A Delsarte–Yudin test of an extended cyclic code of length 9 and dimension 3 over GF(3) with all antipodes as a ground state of 1/r on S¹⁷

N = 54 classical particles lie on the unit sphere in ℝ¹⁸, and r is the chord between two. The energy E sums 1/r over all 1431 pairs, and E₀ is its minimum. The candidate is the sequences of length 8 over GF(3) that obey the linear recurrence with characteristic polynomial z³ + z² + 1, each followed by its sum, with each symbol replaced by a vertex of an equilateral triangle centred at 0 and the whole vector normalized, together with their negatives.

Bounds are rounded outwards (lower ones down, upper ones up). Unlike other decimals, differences from a bound (also as percentages) use its printed value.

Words that differ in w places have the inner product 1 − (1/6)w. The code is linear, and listing it gives each word's partners as 24 at w = 6, 2 at w = 9. The negatives repeat each count with the opposite sign.

With t = x·y = 1 − r²/2, a pair has f(t) = 1/(2 − 2t)^(1/2). The zonal polynomials of S¹⁷ are P₁ = t, P₂ = (18t² − 1)/17, P₃ = (20t³ − 3t)/17, P₄ = (440t⁴ − 120t² + 3)/323, … Decimals are calculated from unrounded values, and then rounded.
t | partners n | f | P₂ | P₃ | P₄
−1 | 1 | 0.5 | 1 | −1 | 1
−1/2 | 2 | 0.5773503 | 7/34 | −1/17 | 1/646
0 | 48 | 0.7071068 | −1/17 | 0 | 3/323
1/2 | 2 | 1 | 7/34 | 1/17 | 1/646
So E/N = ½ Σ n f = 18.79791. The candidate's structure factors S_k = 1 + Σ n P_k are S₁ = 0, S₂ = 0, S₃ = 0, S₄ = 792/323, so it's a 3-design. Any configuration's S_k are sums of squares, and for h = Σ c_k P_k,
2E/N = 54c₀ − h(1) + Σ n (f − h) + Σ_(k≥1) c_k S_k.
A bound needs h ≤ f and c₁, c₂, … ≥ 0.

Interpolating f at its own −1, −1/2, −1/2, 0, 0, 1/2, 1/2 gives Newton coefficients 0.5, 0.1547005, 0.0754991, 0.05862677, 0.04928296, 0.07946178, 0.1357329, and h = 0.7236736 + 0.3940462 P₁ + 0.316258 P₂ + 0.2750279 P₃ + 0.2352373 P₄ + 0.1731605 P₅ + 0.06706556 P₆. It proves E₀/N ≥ 18.4469, and misses the candidate by (c₄S₄ + c₆S₆)/2 ≈ 0.351.

In an ideal 3-design, the 53 partners would have Σt = −1, Σt² = 2, Σt³ = −1. Gauss quadrature puts them at the roots of 35t² + 17t − 1, that is at −0.5387, 0.053, with weights 6.44, 46.56. Let h touch f nearby. The divided differences of f at −1/2, −1/2, 0, 0 are
order 0: 0.5773503, 0.5773503, 0.7071068, 0.7071068
order 1: 0.1924501, 0.259513, 0.3535534
order 2: 0.1341259, 0.1880807
order 3: 0.1079097
Newton's products expand as
t + 1/2 = 1/2 + P₁
(t + 1/2)² = 11/36 + P₁ + (17/18) P₂
(t + 1/2)²t = 1/18 + (2/5) P₁ + (17/18) P₂ + (17/20) P₃
So h = 0.7205532 + 0.3697398 P₁ + 0.2285892 P₂ + 0.09172327 P₃. The slack f − h = (t + 1/2)²t² f⁽⁴⁾(ξ)/24 is nonnegative, like every derivative of f. Hence E₀/N ≥ (54c₀ − h(1))/2 ≈ (54 × 0.7205532 − 1.410605)/2, and
18.7496 ≤ E₀/N ≤ 18.7980.

These bounds differ by 0.0484, which is 13% of the 0.385 saved over random positions. Of the slack, 12.8% comes from t = −1 and 87.2% from t = 1/2. The candidate is not a ground state: numerical descent reaches a verified E/N ≤ 18.7641, which is below the candidate's E/N by 0.0338, or 70% of the gap. So 18.7496 ≤ E₀/N ≤ 18.7641.

Lower degrees give 18.56 (degree 1, contacts at −0.019) and 18.709 (degree 2, contacts at −1, 0.019).